Three electrons in a triple well, in one dimension

Three electrons (ħ = m = 1) move in the continuum on the whole line, in the potential v(x) = −5/cosh²(x + 2) − 6/cosh²(x) − 5.5/cosh²(x − 2). They have the softened Coulomb repulsion w(r) = 1/√(r² + 1). E is the lowest doublet, and E′ the lowest quartet.

Bounds, including those on v and orbital energies, are rounded outwards (lower ones down, upper ones up). Gaps come from the printed numbers.

Cutting the line at ±6 with Neumann conditions can only lower E, and v ≥ −0.008 outside. With one, two or three electrons out there, their repulsion dropped and the rest bounded as below, the energy is at least −10.501 − 0.008 = −10.509, −5.637 − 2 × 0.008 = −5.653 or −3 × 0.008 = −0.024. So a lower bound for |x| < 6 holds on the whole line, up to −10.509.

Inside the cuts, orbitals 1 to 5 have energies of at least −5.637, −4.793, −4.312, −3.218, −2.173. Dropping w gives E ≥ −2 × 5.637 − 4.793 = −16.067.

A preliminary trial state gives E ≤ −14.25. Bazley's inequality w ≥ P[P(w + c)⁻¹P]⁻¹P − c holds for any projection P and shift c > 0. If P keeps the orbital products with energy under the cutoff −14.25 + 3c, all others stay at or above −14.25, and a finite matrix gives the bound. Projected singly, the pairs in the orbitals (1,1,2), even or odd under exchange, would trade means for harmonic means:
pair | number | ⟨w⟩ | 1/⟨1/(w + 0.3)⟩ − 0.3
(1,1) even | 1 | 0.797 | 0.760
(1,2) odd | 1.5 | 0.582 − 0.076 ≈ 0.506 | 0.479
(1,2) even | 0.5 | 0.582 + 0.076 ≈ 0.658 | 0.610
First order is about −16.067 + 0.797 + 1.5 × 0.506 + 0.5 × 0.658 ≈ −14.182. The cutoff −13.35 keeps twelve doublets and gives −14.265. The best trial state's main configurations in the first eight orbitals have these uncertified weights.
orbitals | energy | in that matrix's lowest state | in the best trial state
(1,1,2) | −2 × 5.637 − 4.793 = −16.067 | 0.9457 | 0.9430
(1,2,3) | −5.637 − 4.793 − 4.312 = −14.742 | 0.0378 | 0.0407
(1,1,4) | −2 × 5.637 − 3.218 = −14.492 | 0.0115 | 0.0116
(1,1,3) | −2 × 5.637 − 4.312 = −15.586 | 0.0021 | 0.0017
(1,2,2) | −5.637 − 2 × 4.793 = −15.223 | 0.0015 | 0.0012
(1,1,5) | −2 × 5.637 − 2.173 = −13.447 | 0.0004 | 0.0004
(1,2,4) | −5.637 − 4.793 − 3.218 = −13.648 | 0.0003 | 0.0004
all others | – | 0.0007 | 0.0010

Rayleigh–Ritz with walls at ±6 gives upper bounds, and gaps are relative to w's effect, 1.82.
c | cutoff | Neumann states | lower | upper | gap | time
0.3 | −13.35 | 12 | −14.265 | −14.249 | 0.88% | 40 ms
1 | −11.25 | 31 | −14.2534 | −14.2503 | 0.17% | 40 ms
2 | −8.25 | 111 | −14.25150 | −14.25115 | 0.019% | 60 ms
3 | −5.25 | 271 | −14.251299 | −14.251220 | 0.0043% | 0.097 s
5 | 0.75 | 881 | −14.2512494 | −14.2512393 | 0.00055% | 0.49 s
So −14.2512494 ≤ E ≤ −14.2512393. Removing electrons in turn (the least spin is lowest, by Lieb–Mattis) leaves two electrons in [−10.50025, −10.50024], costing 3.7509893 to 3.7510094, then one electron in [−5.63648, −5.63647], costing 4.86376 to 4.86378.

The same method encloses the other state.
state | bound without w (inside the cuts) | main orbitals and weight | lower | upper | minus E
lowest quartet | −14.742 | (1,2,3), 98% | −13.4049476 | −13.4049446 | [0.8462917, 0.8463048]

Other repulsions give:
w | E | E′ − E
0.1/√(r² + 1) | [−15.87712, −15.87711] | [1.27345, 1.27348]
0.25/√(r² + 1) | [−15.59785, −15.59782] | [1.19736, 1.19740]
0.5/√(r² + 1) | [−15.13941, −15.13936] | [1.07438, 1.07444]
1.5/√(r² + 1) | [−13.40736, −13.40727] | [0.64930, 0.64940]